Spin conditions in density-matrix bounds: CoP, (12e, 9o)

The bond length is set to 1.99 Å. H is the Coulomb Hamiltonian of 12 electrons in the 9 natural orbitals of a CASSCF/cc-pVDZ solution, averaged equally over ³B₁ and ⁵A₁, with 15 inner orbitals (9 a₁, 3 b₁, 3 b₂) kept full. This finite model is defined by its integrals in double precision, and its lower bounds say nothing about the continuum.

Orbitals (C2v labels; main atomic weights):
1 (a₁): Co 3dδ
2 (a₁): σ; P 3p 62%, Co 3d 20%
3 (b₂): π; Co 3d 52%, P 3p 46%
4 (b₁): π; Co 3d 63%, P 3p 36%
5 (a₁): σ on Co; Co 3d 70%, Co 4s 24%
6 (b₂): π*; P 3p 49%, Co 3d 48%
7 (a₂): Co 3dδ
8 (b₁): π*; P 3p 59%, Co 3d 37%
9 (a₁): σ*; Co 4s 54%, P 3p 31%

The determinant Φ with occupations |222221100⟩ and unpaired spins up lies at −1721.8706 hartree. E is H's lowest triplet eigenvalue, in millihartree (mEh) from there, and −E will be called the correlation energy. How much does each way of imposing the spin tighten the lower bound, and can the bounds order the triplet and the quintet of this H?

Energy bounds are rounded outwards (lower ones down, upper ones up). The gaps and percentages that follow come from the printed numbers.

⟨H⟩ is linear in the one- and two-electron density matrices (the moments), so its minimum under conditions that every state obeys is a lower bound, here certified in interval arithmetic. The minimizing moments are called the optimum. With annihilators a, occupations n = a†a and their total N, ⟨B†B⟩ ≥ 0 for any linear combination B of monomials aa (D), a†a† (Q) or a†a (G). For aaa (T1) or a†aa (T2), the three-electron terms cancel in ⟨B†B + BB†⟩ ≥ 0. T2′ is ⟨B†B + CC†⟩ ≥ 0, where C is of type a†aa and B adds single annihilators to it.

Full CI (858 ³B₁ functions) gives a state Ψ with the leading weights |222221100⟩ 0.632, |222021120⟩ 0.085, |222121110⟩ 0.077, |221122110⟩ 0.035, |221212101⟩ 0.012, |211222101⟩ 0.012 and occupations 1.975, 1.917, 1.866, 1.608, 1.908, 1.107, 1.029, 0.423, 0.168. Another triplet lies only about 2.9 mEh higher, so an optimum may resemble a mixture of states more than Ψ. Ψ proves E ≤ −235.48 and is numerically exact, so a lower bound's gap to that is its own slack. The lowest singlet (¹B₁, led by |222221100⟩ 0.357, |122220210⟩ 0.161) is at most −214.6, the lowest quintet (⁵A₁, led by |222211110⟩ 0.737, |221112120⟩ 0.072) is at most −225.79 and the lowest septet (⁷A₁, led by |122211111⟩ 0.444, |121212111⟩ 0.190) is at most −149.2.

With only ⟨X(N − 12)⟩ = 0, for X = 1 or a†a, every spin is admitted. ⟨X(S_z − 1)⟩ = 0 admits every S ≥ 1. ⟨S²⟩ = 2 on spin-averaged moments admits mixtures, such as 2/3 singlet and 1/3 quintet (2/3×0 + 1/3×6 = 2). Those trial states give 2/3×(−214.6) + 1/3×(−225.79) ≈ −218.3, which is above E, so this mixture does no harm. One can also fix ⟨S²⟩ together with any S_z of the triplet. In the top component, S_z = 1, which is Ψ's and has 7 ↑ and 5 ↓ electrons, ⟨S₋S₊⟩ = 2 − 1×2 = 0, so ⟨XS₊⟩ = 0 as well.

Lower bounds on E, with gaps over the correlation energy (– was not run):
imposed | moments | DQG | DQG+T1 | DQG+T1+T2′ | seconds | ⟨S²⟩ at DQG
no spin | 498 | −298.8 (27%) | −292.9 (24%) | −260.3 (11%) | 0.2/0.5/3.8 | 2.80
S², averaged | 498 | −297.7 (26%) | −292.6 (24%) | −258.4 (9.7%) | 0.2/0.5/3.5 | 2.00
S_z = 1 alone | 1,279 | −289.7 (23%) | −282.2 (20%) | – | 1.7/2.8 | 3.45
S², S_z = 0 | 1,279 | −297.2 (26%) | −292.3 (24%) | – | 1.2/2.2 | 2.00
S², S_z = 1, S₊ | 1,279 | −283.9 (21%) | −274.4 (17%) | −248.17 (5.4%) | 1.2/2.3/19 | 2.00

The top component closes 22% of the averaged DQG gap.

With S_z = 1 alone, the DQG optimum breaks ⟨XS₊⟩ = 0 for X = a†₈↓a₈↑.
term of XS₊ | Ψ | that optimum
a†₁↑a†₈↓a₈↑a₁↓ | −0.003 | 0.014
a†₂↑a†₈↓a₈↑a₂↓ | 0.002 | 0.018
a†₃↑a†₈↓a₈↑a₃↓ | 0.006 | 0.021
a†₄↑a†₈↓a₈↑a₄↓ | 0.000 | 0.000
a†₅↑a†₈↓a₈↑a₅↓ | −0.002 | 0.045
a†₆↑a†₈↓a₈↑a₆↓ | −0.012 | 0.109
a†₇↑a†₈↓a₈↑a₇↓ | −0.035 | 0.062
n₈↓ − n₈↑n₈↓ | 0.049 | 0.143
a†₈↓a†₉↑a₉↓a₈↑ | −0.005 | −0.011
sum | 0.000 | 0.401

Even in the top component, the DQG optimum violates T1, for example on orbitals 1 [Co 3dδ], 4 [π], 6 [π*], 7 [Co 3dδ] and 8 [π*]. Take B₁ = a₇↓a₄↓a₁↓ and B₂ = a₈↓a₆↓a₄↓ (braces are anticommutators).
rounded mean of | Ψ | DQG
{B₁†, B₁} = n₁↓n₄↓n₇↓ + (1−n₁↓)(1−n₄↓)(1−n₇↓) = 1 − n₁↓ − n₄↓ − n₇↓ + n₁↓n₄↓ + n₁↓n₇↓ + n₄↓n₇↓ | 0.016 | 0.028
{B₂†, B₂} = n₄↓n₆↓n₈↓ + (1−n₄↓)(1−n₆↓)(1−n₈↓) | 0.047 | 0.016
{B₁†, B₂} = −[n₄↓ + (1−n₄↓)]a†₁↓a†₇↓a₈↓a₆↓ = −a†₁↓a†₇↓a₈↓a₆↓ | −0.001 | 0.073
In the last column the cross term's size exceeds the Cauchy–Schwarz limit √(0.028×0.016) = 0.021. For B = B₁ − B₂, ⟨B†B + BB†⟩ = 0.028 + 0.016 − 2×0.073 = −0.102, against 0.065 in Ψ. Alone, this 2×2 block gives E ≥ −283.6, closing 0.6% of the gap.

There too, the DQG optimum violates T2, for example on orbitals 1 [Co 3dδ], 5 [σ on Co], 6 [π*], 7 [Co 3dδ] and 8 [π*]. Take B₁ = a†₈↑a₅↓a₁↓ and B₂ = a†₆↑a₇↓a₁↓.
rounded mean of | Ψ | DQG
{B₁†, B₁} = n₁↓n₅↓(1−n₈↑) + (1−n₁↓)(1−n₅↓)n₈↑ = n₈↑ + n₁↓n₅↓ − n₁↓n₈↑ − n₅↓n₈↑ | 0.714 | 0.268
{B₂†, B₂} = n₁↓(1−n₆↑)n₇↓ + (1−n₁↓)n₆↑(1−n₇↓) | 0.006 | −0.012
{B₁†, B₂} = −[n₁↓ + (1−n₁↓)]a†₅↓a†₆↑a₈↑a₇↓ = −a†₅↓a†₆↑a₈↑a₇↓ | 0.048 | 0.094
The last column's −0.012 for B₂ is already impossible, and the cross term makes it worse. For B = B₁ − 2B₂, ⟨B†B + BB†⟩ = 0.268 − 4×0.012 − 4×0.094 = −0.156, against 0.546 in Ψ. Alone, this 2×2 block gives E ≥ −283.7, closing 0.4% of the gap.

With averaged moments, the DQG optimum violates T1, for example on orbitals 4 [π] and 8 [π*]. For B = a₈↓a₈↑a₄↑, {B†, B} = n₄↑n₈↑n₈↓ + (1−n₄↑)(1−n₈↑)(1−n₈↓) = 1 − n₄↑ − n₈↑ − n₈↓ + n₄↑n₈↑ + n₄↑n₈↓ + n₈↑n₈↓ has the mean 0.006 in the averaged Ψ, but −0.046 in that optimum.

The quintet is bounded with averaged moments and ⟨S²⟩ = 6. With the top component's bounds and the two trial energies, that encloses its height above the triplet.
conditions | quintet ≥ | at least | at most
DQG | −281.6 | −281.6 − (−235.48) = −46.12 | −225.79 − (−283.9) = 58.11
DQG+T1 | −277.7 | −277.7 − (−235.48) = −42.22 | −225.79 − (−274.4) = 48.61
DQG+T1+T2′ | −251.0 | −251.0 − (−235.48) = −15.52 | −225.79 − (−248.17) = 22.38
No rung decides the order.